Saturation field of competing exchange on the trellis lattice, J = (1, 0.5, −1)

Spins 1/2 sit on the infinite trellis lattice (3³.4²). Its 2D cell has two sites (A1, A2), and A1(1,0) is A1 shifted by (1,0) cells. Each cell's five bonds form three symmetry classes:
class 1, J₁ = 1: A1–A1(1,0), A2–A2(1,0) (making chains)
class 2, J₂ = 0.5: A1–A2, A1–A2(1,0) (making chains)
class 3, J₃ = −1: A1–A2(0,1) (making dimers)
H = Σ J Sᵢ·Sⱼ − h Σ Sᶻᵢ counts each bond once, with ħ = 1. Bound h*, the least h at which the fully polarized state is a ground state.

Bounds are rounded outwards (lower ones down, upper ones up), and a tiny safety margin can shift even round values. Gaps come from the printed bounds.

Let p₁, p₂, p₃ average the singlet projector Π = 1/4 − S·S by class, and n average ν = 1/2 − Sᶻ. A cell's energy exceeds the polarized state's by −2p₁ − p₂ + p₃ + 2hn. Since 0 ≤ Πᵢⱼ ≤ νᵢ + νⱼ, and the antiferromagnetic couplings sum to 3 at A1, h* ≤ 3.

Give a magnon, or one flipped spin, the amplitudes u = 1, 1 on A1, A2, changing sign with each step along the first axis. A bond's Π is then (Δu)²/2, and by class Σ(Δu)² is 2 × 2² = 8, 4 and 0. So h* ≥ (8 + 0.5 × 4)/(2 × 2) = 5/2 = 2.5.

This optimized state lies below the polarized one for h under its entry, by interval arithmetic.
state | h* ≥
one magnon, with Bloch phases (166°, −97°) per cell | 2.531
A search for compact bound states of two, three or four magnons found none that beats one magnon.

Spread the coefficients of −2p₁ − p₂ + p₃ + 2hn over a cluster to make an operator W, perhaps with added terms whose weights cancel over equivalent places. If W ≥ 0, then summing its symmetry copies shows that no state lies below the polarized one, so h* ≤ h. Here is one of 12 clusters tried with tuned weights, the best trade-off of bound and simplicity in its size range:
I, a square with two of its ten neighbours: A1, A1(1,0), A2(1,1), A2(0,1), A1(0,1), A2(1,0)
The table has the best h at which a search by Newton's method certified each, to 0.001, with the number of free weights in brackets.
cluster | sites | equal weights | tuned weights | added pair terms | added three-site terms | gap relative to 2.531 | seconds
I | 6 | 3.376 | 2.532 (1) | none free | none free | 0.040% | 0.9

At h = 2.54, number the sites of I from 1 to 6 and share out these weights evenly:
Π, class 1, total −2: −2 over 1–2, 3–4
Π, class 2, total −1: −1 over 1–6, 2–6, 3–5, 4–5
Π, class 3, total 1: 1 over 1–4, 2–3
ν, total 5.08: 4.51 over 1, 2, 3, 4; 0.57 over 5, 6
With 1 to 6 flipped spins, W's lowest levels are 0.0025, 0.018, 0.30, 0.75, 2.8, 5.1. Interval Cholesky factorization proves W ≥ 0.0024 outside the polarized state, where it vanishes, so h* ≤ 2.54. The table's 2.532 comes from a separate certificate at that h, with the weights tuned to seven decimals.

The best upper bound is the table's entry for I with tuned weights, whose certificate isn't printed. So 2.531 ≤ h* ≤ 2.532. The two sides are only 0.001 apart.